Closed-walk bounds for the Γ-matrix Kitaev model on the columnar dimer square lattice, K = (3, 1, 2)

Spins 3/2, each with five anticommuting Hermitian matrices Γ that square to 1, sit on the infinite columnar dimer square lattice. Its 2D cell has two sites (A1, A2), and A2(−1,0) is A2 shifted by (−1,0) cells. Each cell's four bonds form three symmetry classes:
class 1, K₁ = 3: A1–A2 (making dimers)
class 2, K₂ = 1: A1–A2(−1,0) (making dimers)
class 3, K₃ = 2: A1–A1(0,1), A2–A2(0,1) (making chains)
A site uses a different Γ for each of its bonds in H = Σ K ΓᵢΓⱼ. Bound the ground-state energy per site, e, without assuming a flux sector.

Bounds are rounded outwards (lower ones down, upper ones up), and any percentage after “over” down. Gaps come from the printed bounds.

Kitaev's mapping turns H into free Majorana fermions with conserved bond signs uᵢⱼ = −uⱼᵢ = ±1. For the best signs, e = −⟨|ε|⟩/2, averaged over the eigenvalues ε of Mᵢⱼ = iKuᵢⱼ. Row sums show |ε| ≤ 8. The moments μₙ = ⟨εⁿ⟩ count closed walks, and odd loops cancel against their reverses. Let w₁, w₂, w₃, w₄, w₅ be the mean product of iu around these loops, from −1 (π flux) to 1:
w₁: A1–A2–A2(0,1)–A1(0,1), one square a cell
w₂: A1–A1(0,1)–A2(−1,1)–A2(−1,0), one square a cell
w₃: A1–A2–A2(0,1)–A2(0,2)–A1(0,2)–A1(0,1), one hexagon a cell
w₄: A1–A2–A2(0,1)–A1(0,1)–A2(−1,1)–A2(−1,0), two hexagons a cell
w₅: A1–A1(0,1)–A1(0,2)–A2(−1,2)–A2(−1,1)–A2(−1,0), one hexagon a cell
With ΣK² = 18 at A1,
  μ₂ = 18
  μ₄ = 534 + 144w₁ + 16w₂
  μ₆ = 18564 + 9936w₁ + 1488w₂ + 864w₃ + 432w₄ + 96w₅
  μ₈ = 704422 + 547488w₁ + 99232w₂ + 95616w₃ + 48384w₄ + 11648w₅ + 28736v
where −1 ≤ v ≤ 1 averages the 18 further loops a cell that 8 steps can trace.

Cauchy–Schwarz gives e ≥ −√μ₂/2 ≥ −2.1214. An even polynomial that touches t = |ε| from above at 4 and 5 uses more:
  40400 + 6141t² − 102t⁴ + t⁶ − 29160t = (t − 4)²(t − 5)²(101 + 18t + t²) ≥ 0.
Averaging gives 29160⟨|ε|⟩ ≤ 115034 − 4752w₁ − 144w₂ + 864w₃ + 432w₄ + 96w₅, which is at most 121322, at w₁ = −1, w₂ = −1, w₃ = 1, w₄ = 1 and w₅ = 1. So e ≥ −60661/29160 > −2.0803.

For a trial sector, take u = 1 along each bond as listed, but −1 on A2–A2(0,1), repeated in every cell. Then w₁ = −1, w₂ = −1, w₃ = 1, w₄ = 1 and w₅ = 1, and this sector has μ₄ = 374 and μ₆ = 8532. Hölder's inequality gives e ≤ −√(μ₂³/μ₄)/2 ≤ −1.9744, and polynomials under |ε| of degree 8, 12 and 60 give −2.0586, −2.0716 and −2.0746. An uncertified band sum is −2.0747.

Any even polynomial above |ε| on [0, 8] bounds e from below once every loop is given its worst flux. A linear program picks one of each degree, and Sturm's theorem checks it. The last two columns describe the uncertified optimum, and like the gap they use the loop relations.
degree | loop types | e ≥ | with loop relations | relative gap to −2.0746 | touches at t | w₁, w₂, w₃, w₄
2 | 0 | −2.1214 | −2.1214 | 2.3% | 4.2 | –
4 | 2 | −2.1012 | −2.1012 | 1.3% | 4.1, 8.0 | −1, −1
6 | 5 | −2.0784 | −2.0783 | 0.18% | 3.3, 5.0 | −1, −1, 1, 1
8 | 13 | −2.0784 | −2.0772 | 0.13% | 3.2, 4.9, 8.0 | −1, −1, 1, 1
10 | 45 | −2.0784 | −2.0751 | 0.024% | 2.7, 4.2, 5.3 | −1, −1, 1, 1
12 | 173 | −2.0784 | −2.0750 | 0.019% | 2.7, 4.2, 5.3, 8.0 | −1, −1, 1, 1
Loops of types 1 and 2 merge into one of type 4, whose sign is their product. That relation requires −w₁ + w₂ + w₄ ≤ 1. Without the relations, the optimum at degree 6 has w₁ = −1, w₂ = −0.85 and w₄ = 1, which makes the left side 1.15.

The best lower bound is the table's entry for degree 12 with loop relations, from a separate polynomial that isn't printed. So −2.0750 ≤ e ≤ −2.0746. At degree 12 with the loop relations, w₁ ≥ −0.99 would force e ≥ −2.0737, so over 99% of those squares have π flux; and w₂ ≥ −0.95 would force e ≥ −2.0745, so over 97% of those squares have π flux; and w₃ ≤ 0.99 would force e ≥ −2.0743, so over 99% of those hexagons have zero flux. Only w₁, w₂ and w₃ were tested in this way.